A four-state model of the occupation of 11a′ in HSF, bounded by hand

HSF lies in the yz plane, with z pointing from S to F and H on the +y side. It has S–H = 1.36 Å, S–F = 1.65 Å and ∠HSF = 96°. Take the Coulomb Hamiltonian Ĥ of 14 electrons (12 more are frozen) in 9 orbitals: 6a′² 7a′² 8a′² 2a″² 9a′² 10a′² 3a″² of Hartree–Fock (RHF) in cc-pVDZ, and the 2 virtual combinations closest to the STO-3G space. A is the occupation of 11a′, the number of electrons in that orbital.

Keep only the RHF determinant Φ and the normalized parts 9a′² → 11a′² of ĤΦ, 10a′² → 12a′² of ĤΦ and 8a′ 9a′ → 11a′² of ĤΦ. In that order, rounding defines a finite model. With rows separated by semicolons, the energy above Φ's, in 0.01 Eh, is
H = [0, 9, 8, 7; 9, 118, 0, 0; 8, 0, 125, 0; 7, 0, 0, 119],
and A = 0.1B, with
B = [0, 0, 0, 0; 0, 20, 0, 0; 0, 0, 0, 0; 0, 0, 0, 20].
Enclose ⟨B⟩ in the lowest eigenvector ψ of H, whose eigenvalue is E₀. Bounds are rounded outwards.

The bounds on s² and 2sΔ, and the second proof's energy U, are rounded up before they are used. Widths and the percentage come from the printed numbers.

Without its first row and column, H has Gershgorin discs that start at 118, 125 and 119. By interlacing, its second eigenvalue is at least β = 118. The discs of B give 0 ≤ B ≤ 20. A trial vector with mean energy U and variance σ² is within an angle of ψ whose sine s obeys s² ≤ σ²/(σ² + (β − U)²). If B has mean b and variance Δ² in it, splitting ψ along and across it gives b − 2sΔ − s²(b − 0) ≤ ⟨B⟩ ≤ b + 2sΔ + s²(20 − b).

Φ itself has U = b = 0, σ² = 9² + 8² + 7² = 194 and Δ² = 0. So s² ≤ 194/(194 + 118²) ≈ 0.0138, 2sΔ ≤ 0, and ⟨B⟩ lies in [0.00, 0.28].

First-order perturbation theory gives (1, −9/118, −8/125, −7/119), and 20 times that rounds to v = (20, −2, −1, −1). Then v·v = 406, Hv = (−33, −56, 35, 21) and Bv = (0, −40, 0, −20), so U = −604/406 ≈ −1.4877, σ² = 5891/406 − U² ≈ 12.297, b = 100/406 ≈ 0.246 and Δ² = 2000/406 − b² ≈ 4.865. So s² ≤ 12.297/(12.297 + 119.488²) ≈ 0.000861, 2sΔ ≤ 0.130, and ⟨B⟩ lies in [0.11, 0.40].

Correcting each entry but the first by its residual over H_ii − U gives (20, −2 + 59/119.5, −1 − 33.5/126.5, −1 − 19.5/120.5), and 5 times that rounds to v = (100, −8, −6, −6). Then v·v = 10136, Hv = (−162, −44, 50, −14) and Bv = (0, −160, 0, −120), so U = −16064/10136 ≈ −1.584846, σ² = 30876/10136 − U² ≈ 0.53443, b = 2000/10136 ≈ 0.197 and Δ² = 40000/10136 − b² ≈ 3.907. So s² ≤ 0.53443/(0.53443 + 119.585²) ≈ 3.74×10⁻⁵, 2sΔ ≤ 0.0242, and ⟨B⟩ lies in [0.173, 0.223].

A second proof needs no gap. If H + λB − L is positive, its mean in ψ gives λ⟨B⟩ ≥ L − E₀ ≥ L − U, with U = −1.5848 from the last v. Each L is just under the lowest eigenvalue of H + λB, found numerically, at the best of 12 round λ of each sign. For λ = 0.5 and L = −1.5069 that matrix is [1.5069, 9, 8, 7; 9, 129.5069, 0, 0; 8, 0, 126.5069, 0; 7, 0, 0, 130.5069]. Eliminating from the last row up, exactly but shown rounded, leaves [1.13144, 9, 8; 9, 129.5069, 0; 8, 0, 126.5069], then [0.62554, 9; 9, 129.5069], and finally 0.62554 − 9²/129.5069 ≈ 9×10⁻⁵. All pivots are positive, so ⟨B⟩ ≥ (−1.5069 + 1.5848)/0.5 = 0.1558.

For λ = −0.5 and L = −1.6864 that matrix is [1.6864, 9, 8, 7; 9, 109.6864, 0, 0; 8, 0, 126.6864, 0; 7, 0, 0, 110.6864]. Eliminating from the last row up, exactly but shown rounded, leaves [1.24371, 9, 8; 9, 109.6864, 0; 8, 0, 126.6864], then [0.73852, 9; 9, 109.6864], and finally 0.73852 − 9²/109.6864 ≈ 5×10⁻⁵. All pivots are positive, so ⟨B⟩ ≤ (−1.6864 + 1.5848)/(−0.5) = 0.2032.

The two intervals are about equally wide. Together they put ⟨B⟩ in [0.173, 0.2032], and this model's ⟨A⟩ in [0.0173, 0.02032]. Diagonalization (uncertified) gives E₀ = −1.5892, a second eigenvalue of 118.4 against β = 118, and ⟨B⟩ = 0.178, of whose size the width is 17%. With all ¹A′ states of these orbitals, ⟨A⟩ would be 0.04; the bounds cover neither the truncation nor the rounding.